Casimir inequalities for a spin-½ Heisenberg branched chain with four sites and one pendant spin per cell

Each cell n ∈ ℤ has spins aₙ, bₙ, cₙ and dₙ of length ½ (ħ = 1), and

H = Σₙ [aₙ·bₙ + 2 (aₙ·cₙ + cₙ·aₙ₊₁ + bₙ·dₙ)].

Bound the ground-state energy per cell, e, in exact rationals by adding angular momenta.

Bounds and percentage ranges are rounded outwards (lower ends down, upper ends up). The gap and percentages come from the printed bounds.

Averaged over n, let x = ⟨aₙ·bₙ⟩, y = ⟨aₙ·cₙ + cₙ·aₙ₊₁⟩/2 and z = ⟨bₙ·dₙ⟩, so that e = x + 4y + 2z. A block here is two groups of spins, with one coupling inside each and one between them. The pairs in a group of total length A add up to [A(A + 1) − Σs(s + 1)]/2, and groups of lengths A ≥ B have a scalar product in [−B(A + 1), AB]. A block's lowest level, averaged over its images under the lattice's symmetries, is a linear inequality on the means, and a linear program combines these.

Single bonds give x ≥ −3/4, y ≥ −3/4 and z ≥ −3/4, so e ≥ −3/4 − 3 − 3/2 = −21/4 = −5.25.

Blocks of three spins:
- b₁·(a₁ + d₁) ≥ −½×(1 + 1), so x + z ≥ −1 (the last optimum had −3/2).
- c₁·(a₁ + a₂) ≥ −½×(1 + 1), so y ≥ −1/2 (was −3/4).
Then e = (x + z) + 4y + z ≥ −1 − 2 − 3/4 = −15/4 = −3.75. An optimal point is x = −1/4, y = −1/2, z = −3/4. Such blocks of four, five or six gain nothing in x, y and z alone.

All two-group blocks of up to six among seven consecutive spins (ordered a₁, b₁, c₁, d₁, a₂, …), with 18 unknowns, stay at −15/4.

From above, take products of blocks in which two groups at full length are coupled to their least total spin. The projection theorem gives the moments, and a bond between blocks has their product. Periods of 1 and 2 cells were searched.
- Single spins, repeated every cell: point a₁, d₁ up and b₁, c₁ down. Then x = −1/4, y = −1/4 and z = −1/4, so e ≤ −7/4 = −1.75.
- Pairs, repeated every cell: couple a₁ with c₁ to a singlet, so that ⟨a₁·c₁⟩ = −3/4; likewise b₁ with d₁. Then x = 0, y = (−3/4 + 0)/2 = −3/8 and z = −3/4, so e ≤ −3.
- Up to five spins: nothing lower was found.

Numerically, weighted clusters of 13 spins certify e ≥ −3.385 (0.5 s for the best cluster tried), and a matrix-product state of bond dimension 32 certifies e ≤ −3.326 (2 s). The gap between the rational bounds −15/4 and −3 is 0.750, about 23% of |e| ≈ 3.326. By the numerical bounds, the rational lower bound's own error is 48 to 57% of that gap.

The matrix-product state has x = −0.1135, y = −0.4367 and z = −0.7329 (uncertified). Its excess over −15/4 is the sum of each inequality's slack times its multiplier:

inequality | slack | multiplier | product
x + z ≥ −1 | 0.1536 | 1 | 0.1536
y ≥ −1/2 | 0.0633 | 4 | 0.2532
z ≥ −3/4 | 0.0171 | 1 | 0.0171

These products, from the rounded means, add up to 0.4239.

With coupling J on the y and z bonds, e = x + 2Jy + Jz. Other blocks then matter too:
- a₁·(b₁ + c₁) ≥ −½×(1 + 1), so x + y ≥ −1.
- a₂·(c₁ + b₂ + c₂) ≥ −½×(3/2 + 1), so x + 2y ≥ −5/4.

J | optimal x, y, z | e ≥
0 to 1/2 | −3/4, −1/4, −1/4 | −3/4 − (3/4)J
1/2 to 4 | −1/4, −1/2, −3/4 | −1/4 − (7/4)J